Energy bounds for the spin-3/2 transverse-field Ising chain with bonds from the substitution A → AAB, B → AA

An infinite chain has spins Sₙ of length 3/2 (ħ = 1). A bond of type A adds −0.75 SˣₙSˣₙ₊₁ to H, and one of type B adds −SˣₙSˣₙ₊₁. Each site adds −2.25 Sᶻₙ. The letters are those of the infinite word that A → AAB, B → AA generates. Bound the ground-state energy per site, e.

Bounds are rounded outwards (lower ones down, upper ones up). Gaps come from the printed bounds.

The word begins AABAABAAAABAABAAAABAABAA. The letter counts transform by [[2, 2], [1, 0]], with leading eigenvalue 1 + √3, so A and B have frequencies −1 + √3 and 2 − √3. Counting longer words in the substituted ones gives theirs likewise. Share each term equally among the windows of three spins that hold it. H is the sum of the windows' operators, so e is at least the mean of their lowest levels.

bonds | frequency | operator | lowest level
AA | −3 + 2√3 | −0.375 Sˣ₁Sˣ₂ − 0.375 Sˣ₂Sˣ₃ − 0.75 Sᶻ₁ − 0.75 Sᶻ₂ − 0.75 Sᶻ₃ | −3.5094
AB | 2 − √3 | −0.375 Sˣ₁Sˣ₂ − 0.5 Sˣ₂Sˣ₃ − 0.75 Sᶻ₁ − 0.75 Sᶻ₂ − 0.75 Sᶻ₃ | −3.5802
BA | 2 − √3 | −0.5 Sˣ₁Sˣ₂ − 0.375 Sˣ₂Sˣ₃ − 0.75 Sᶻ₁ − 0.75 Sᶻ₂ − 0.75 Sᶻ₃ | −3.5802

So e ≥ −3.5474.

On four spins equal shares give −3.5299. Shares may depend on the word, if they still add up along the chain. These optimized and rounded ones do better:

bonds | frequency | operator | lowest level
AAA | −5 + 3√3 | −0.2 Sˣ₁Sˣ₂ − 0.35 Sˣ₂Sˣ₃ − 0.2 Sˣ₃Sˣ₄ − 0.15 Sᶻ₁ − Sᶻ₂ − 0.95 Sᶻ₃ − 0.15 Sᶻ₄ | −3.4718
AAB | 2 − √3 | −0.2 Sˣ₁Sˣ₂ − 0.35 Sˣ₂Sˣ₃ − 0.2 Sˣ₃Sˣ₄ − 0.15 Sᶻ₁ − 0.95 Sᶻ₂ − 0.8 Sᶻ₃ − 0.2 Sᶻ₄ | −3.2592
ABA | 2 − √3 | −0.2 Sˣ₁Sˣ₂ − 0.6 Sˣ₂Sˣ₃ − 0.2 Sˣ₃Sˣ₄ − 0.2 Sᶻ₁ − 1.1 Sᶻ₂ − 1.1 Sᶻ₃ − 0.2 Sᶻ₄ | −4.0702
BAA | 2 − √3 | −0.2 Sˣ₁Sˣ₂ − 0.35 Sˣ₂Sˣ₃ − 0.2 Sˣ₃Sˣ₄ − 0.2 Sᶻ₁ − 0.8 Sᶻ₂ − 0.9 Sᶻ₃ − 0.15 Sᶻ₄ | −3.1889

So e ≥ −3.4994.

From above, cut the chain into blocks in symmetrized ground states, so that cut bonds average to zero. For example, open blocks have ground energies −6.823 for A, −6.884 for B, −13.740 for AAA, −13.811 for AAB and −13.819 for ABA. Optimized cuts give e ≤ −3.419 for blocks of up to 2 spins, −3.453 for 4, −3.462 for 6 and −3.468 for 8. With up to six, the main blocks are BAABA (29% of the spins), ABAAA (29%) and ABAAB (22%). After 7 substitutions A and B become blocks of 1224 and 896 spins that tile the chain with the frequencies of A and B. On them, matrix-product states of bond dimension 16 have energies of at most −4262.51 and −3120.29, so the mean energy over the mean length gives e ≤ −3.482.

In the optimized lower bounds below, each window may pass to the next any operator on their common spins, which can beat the shares printed above. A gap is the distance to −3.482, as a fraction of |e| ≈ 3.482.

spins | words | equal shares | gap | optimized | gap | time
3 | 3 | −3.5474 | 1.9% | −3.515 | 0.95% | 0.2 s
4 | 4 | −3.5299 | 1.4% | −3.496 | 0.40% | 10 s

Hence −3.496 ≤ e ≤ −3.482. The lower bound comes from the optimized windows of four spins in this table, by a separate certificate that is not printed.